Rydberg blockade on a 20-site patch of the triangular lattice, at detuning Δ = 0.5

20 atoms sit on a triangular grid of spacing 1 (dots are empty):
 .   .   1   2   3
   .   4   5   6   .
 .   7   8   9  10
  11  12  13  14  15
16  17  18  19  20
A radius of 1.9 blockades 73 pairs. No such pair may be doubly excited. In units of half the Rabi frequency, H = −Σ σˣᵢ − Δk on the allowed configurations, where k counts excited atoms and Δ = 0.5. Bound the lowest energy E₀.

Bounds, including those on Hψ/ψ, ⟨k⟩ and the cliques' levels, are rounded outwards (lower ones down, upper ones up). Widths come from the printed bounds.

Keeping the blockade only inside the cliques {1,2,4}, {3}, {5,6,8,9}, {7,11,12,17}, {10,14,15,20}, {13,18,19}, {16} enlarges the space, which can only lower the energy. Each clique is then a superatom whose drive grows as √size, with lowest level −(0.5 + √(0.25 + 4×4))/2 > −2.266, −(0.5 + √(0.25 + 4×3))/2 = −2 and −(0.5 + √(0.25 + 4×1))/2 > −1.281, so E₀ ≥ −3×2.266 − 2×2 − 2×1.281 = −13.36.

Off-diagonal elements are ≤ 0, so E₀ ≥ min Hψ/ψ for any ψ > 0 (Barta). The N(k) configurations with k excitations leave at most F(k) atoms free to be excited. Take ψ = 0.68ᵏ. Then Hψ/ψ (last column) is lowest for an excited set that leaves the most free:
k | N | such a set | its free atoms | F | −k/0.68 − 0.5k − 0.68F ≥
0 | 1 | {} | {1…20} | 20 | −13.6
1 | 20 | {16} | {1…10,13,14,15,18,19,20} | 16 | −12.86
2 | 117 | {1,3} | {7,9,11…20} | 12 | −12.11
3 | 245 | {1,3,16} | {7,9,13,14,15,18,19,20} | 8 | −11.36
4 | 174 | {1,3,7,16} | {9,14,15,18,19,20} | 6 | −11.97
5 | 50 | {1,3,7,16,18} | {9,15,20} | 3 | −11.9
6 | 8 | {1,3,7,9,16,18} | {20} | 1 | −12.51
7 | 1 | {1,3,7,9,16,18,20} | {} | 0 | −13.8
So this ψ gives E₀ ≥ −13.80. From above, ψ = 0.55ᵏ weights the rows by N×0.3025ᵏ ≈ 1, 6.05, 10.7, 6.78, 1.46, 0.127, 0.00613, 0.000232. The unrounded weights give ⟨k⟩ ≥ 2.078, so E₀ ≤ −(0.5 + 2/0.55)⟨k⟩ ≤ −8.59.

Now let ψ be any function of k. Barta gives E₀ ≥ −11.89 if every ratio r(k) = ψ(k+1)/ψ(k) has F(k)r(k) ≤ 11.89 − 0.5k − k/r(k−1). Rounding each down:
  r(0) = 11.89/20 → 0.594
  r(1) = (11.89 − 0.5 − 1/0.594)/16 → 0.606
  r(2) = (11.89 − 1 − 2/0.606)/12 → 0.632
  r(3) = (11.89 − 1.5 − 3/0.632)/8 → 0.705
  r(4) = (11.89 − 2 − 4/0.705)/6 → 0.702
  r(5) = (11.89 − 2.5 − 5/0.702)/3 → 0.755
  r(6) = (11.89 − 3 − 6/0.755)/1 → 0.942
and finally 11.89 − 3.5 − 7/0.942 ≈ 0.96 ≥ 0. This is a tridiagonal eigenproblem with squared off-diagonals (k+1)F(k) = 20, 32, 36, 32, 30, 18, 7. Rayleigh's upper bound replaces F(k) by its mean (k+1)N(k+1)/N(k), giving 20, 2²×117/20 ≈ 23.4, 3²×245/117 ≈ 18.8, 4²×174/245 ≈ 11.4, 5²×50/174 ≈ 7.18, 6²×8/50 ≈ 5.76, 7²×1/8 ≈ 6.13.

Barta's and Rayleigh's bounds, each optimized separately, with parameters counted after symmetry and widths relative to the 5.885 that driving provably gains below −3.5:
  ψ(k), from the two tridiagonal eigenvalues (7 parameters): [−11.8810, −8.7034], 54%
  a factor per excited atom (20 parameters): [−11.9505, −9.3075], 45%
  × a function of k (26 parameters, 0.1 s): [−10.6599, −9.3369], 22%
  × a factor per free atom (45 parameters, 0.4 s): [−9.6633, −9.3762], 4.9%
  eigenvector (all 616 configurations): [−9.3851, −9.3850]

Elsewhere ψ(k) gives [−4.15, −3.67] at Δ = −4, [−10.31, −7.71] at Δ = 0, [−18.28, −16.08] at Δ = 2 and [−140.36, −140.30] at Δ = 20. For large Δ the ends approach −7Δ − 7/Δ and −7Δ − 6.13/Δ.